Ground-state bootstrap of a ring of quartic oscillators

On the whole of ℝ⁴, with ħ = 1, H = ½(p_x² + p_y² + p_z² + p_w²) + V and
  V = 0.5(x² + y² + z² + w²) + 0.5(x⁴ + y⁴ + z⁴ + w⁴) + 3[(x² − w²)² + (x² − y²)² + (y² − z²)² + (z² − w²)²].
Bound the ground energy E₀ on both sides.

Bounds, including derived ones, are rounded outwards (lower ones down, upper ones up). Widths and growth factors come from the printed numbers, and keep two significant digits.

Expanded, V = 6.5x⁴ − 6x²y² − 6x²w² + 6.5y⁴ − 6y²z² + 6.5z⁴ − 6z²w² + 6.5w⁴ + 0.5x² + 0.5y² + 0.5z² + 0.5w². The ground state is invariant under w → −w, z → −z, y → −y, x → −x, (y, w) → (w, y), (x, z) → (z, x) and (x, y, z, w) → (y, x, w, z). The partial derivatives of V are
  V_x = 26x³ − 12xy² − 12xw² + x
  V_y = −12x²y + 26y³ − 12yz² + y
  V_z = −12y²z + 26z³ − 12zw² + z
  V_w = −12x²w − 12z²w + 26w³ + w
Stationarity, ⟨[H, O]⟩ = 0, gives
  O = xp_x: ⟨p_x²⟩ = 26⟨x⁴⟩ − 12⟨x²y²⟩ − 12⟨x²w²⟩ + ⟨x²⟩
So E₀ = ⟨ε⟩, with ε = 19.5x⁴ − 18x²y² − 18x²w² + 19.5y⁴ − 18y²z² + 19.5z⁴ − 18z²w² + 19.5w⁴ + x² + y² + z² + w².

Every state has ⟨O†O⟩ ≥ 0, and the ground state also has ⟨O†[H, O]⟩ ≥ 0, as O cannot lower its energy. For O = ∂_x + W, with a polynomial W, these are ⟨P⟩ ≥ 0 and ⟨N⟩ ≥ 0, where
  P = xV_x + W² − W_x, N = ½V_xx − 2WV_x + 0.5|∇W|², and likewise in the other variables.

From below:
  O = ∂_x + 1.3x: P₁ = 26x⁴ − 12x²y² − 12x²w² + 2.69x² − 1.3
  O = ∂_y + 1.3y: P₂ = −12x²y² + 26y⁴ − 12y²z² + 2.69y² − 1.3
  O = ∂_z + 1.3z: P₃ = −12y²z² + 26z⁴ − 12z²w² + 2.69z² − 1.3
  O = ∂_w + 1.3w: P₄ = −12x²w² − 12z²w² + 26w⁴ + 2.69w² − 1.3
  ε − 0.5P₁ − 0.5P₂ − 0.5P₃ − 0.5P₄ = 6.5x⁴ − 6x²y² − 6x²w² + 6.5y⁴ − 6y²z² + 6.5z⁴ − 6z²w² + 6.5w⁴ − 0.345x² − 0.345y² − 0.345z² − 0.345w² + 2.6
This equals 2.3 + vᵀGv, where the positive pivots of G's Gaussian elimination show that it is a sum of squares:
  v = (w², z², y², x², 1), G = [6.5, −3, 0, −3, −0.1725; −3, 6.5, −3, 0, −0.1725; 0, −3, 6.5, −3, −0.1725; −3, 0, −3, 6.5, −0.1725; −0.1725, −0.1725, −0.1725, −0.1725, 0.3], pivots ≈ 6.5, 5.1, 4.7, 1.7, 0.062
Hence E₀ ≥ 2.3.

From above:
  O = ∂_x + 8.1x: N₅ = −421.2x⁴ + 194.4x²y² + 194.4x²w² + 22.8x² − 6y² − 6w² + 33.305
  O = ∂_y + 8.1y: N₆ = 194.4x²y² − 421.2y⁴ + 194.4y²z² − 6x² + 22.8y² − 6z² + 33.305
  O = ∂_z + 8.1z: N₇ = 194.4y²z² − 421.2z⁴ + 194.4z²w² − 6y² + 22.8z² − 6w² + 33.305
  O = ∂_w + 8.1w: N₈ = 194.4x²w² + 194.4z²w² − 421.2w⁴ − 6x² − 6z² + 22.8w² + 33.305
  −ε − 0.07N₅ − 0.07N₆ − 0.07N₇ − 0.07N₈ = 9.984x⁴ − 9.216x²y² − 9.216x²w² + 9.984y⁴ − 9.216y²z² + 9.984z⁴ − 9.216z²w² + 9.984w⁴ − 1.756x² − 1.756y² − 1.756z² − 1.756w² − 9.3254
This equals −13.6 + vᵀGv:
  v = (w², z², y², x², 1), G = [9.984, −4.608, 0, −4.608, −0.878; −4.608, 9.984, −4.608, 0, −0.878; 0, −4.608, 9.984, −4.608, −0.878; −4.608, 0, −4.608, 9.984, −0.878; −0.878, −0.878, −0.878, −0.878, 4.2746], pivots ≈ 10, 7.9, 7.3, 2.6, 0.26
Hence E₀ ≤ 13.6.

Give weight 1 to x, y, z and w and weight 2 to each momentum. Both conditions, for all O up to a total weight, and stationarity, for products of two such O, form a semidefinite program in the moments. Its least and greatest ⟨H⟩ bound E₀, and its duals are checked exactly. The width between the bounds is relative to the zero-point energy, E₀ − min V ≈ 4.65.

constraints | free moments | lower | upper | width | seconds
⟨V⟩ with position moments only | 4 | 0 | none | — | 0.04
weight 2, without ⟨O†[H, O]⟩ ≥ 0 | 4 | 2.36 | none | — | 0.09
weight 2 (19 operators) | 4 | 2.36 | 13.34 | 2.4 | 0.1
weight 3 (55 operators) | 10 | 4.611 | 5.18 | 0.12 | 0.5
weight 4 (140 operators) | 22 | 4.6473 | 4.663 | 0.0034 | 1
weight 5 (316 operators) | 43 | 4.648446 | 4.64864 | 4.2×10⁻⁵ | 4
weight 6 (660 operators) | 80 | 4.64847665 | 4.6484783 | 3.5×10⁻⁷ | 13
weight 7 (1284 operators) | 143 | 4.64847701 | 4.64847704 | 6.5×10⁻⁹ | 55

Trial states give E₀ ≤ 4.677 (Hartree product) and E₀ ≤ 4.64847726 (15 oscillator states a variable). The bootstrap's upper bound passes the first at weight 4.

With constraints left out at weight 4, each bound's distance from the opposite end of the best interval, [4.64847701, 4.64847704], grows by the factor in brackets:

restriction | lower | upper
no product of two momenta | 4.6444 (×3.5) | 4.669 (×1.4)
no O above weight 2 mixes variables | 4.36 (×250) | 5.46 (×56)
no O above weight 2 mixes three variables | 4.6473 (×1.0) | 4.665 (×1.1)
⟨O†O⟩ only without momenta | 2.77 (×1600) | 5.98 (×92)
⟨O†O⟩ only to weight 3 | 4.615 (×28) | 4.84 (×13)

The same constraints bound other means. The further columns are uncertified.

mean of | certified at weight 4 | a loose optimum at weight 2, without ⟨O†[H, O]⟩ ≥ 0 | Hartree product state
x² | [0.1744, 0.1765] | 0.38 | 0.17
x²y² | [0.0328, 0.0341] | 0.14 | 0.030
y²w² | [0.0307, 0.0320] | 0.14 | 0.030
x⁴ | [0.08107, 0.08202] | 0.14 | 0.079
p_x² | [1.4903, 1.4956] | 0.66 | 1.50

The covariance of x² and y² is in [0.0016, 0.0037], so they are correlated. O = x − 0.18x³ + 0.12xy² + 0.02xz² + 0.12xw² has zero mean, ⟨O[H, O]⟩ ≤ 0.4621 and ⟨O²⟩ ≥ 0.1633, so E₁ − E₀ ≤ 2.830 (diagonalization gives 2.795). The variance of x is at least 0.174, so the dipole sum rule makes its polarizability at least 4 × 0.174² ≥ 0.121.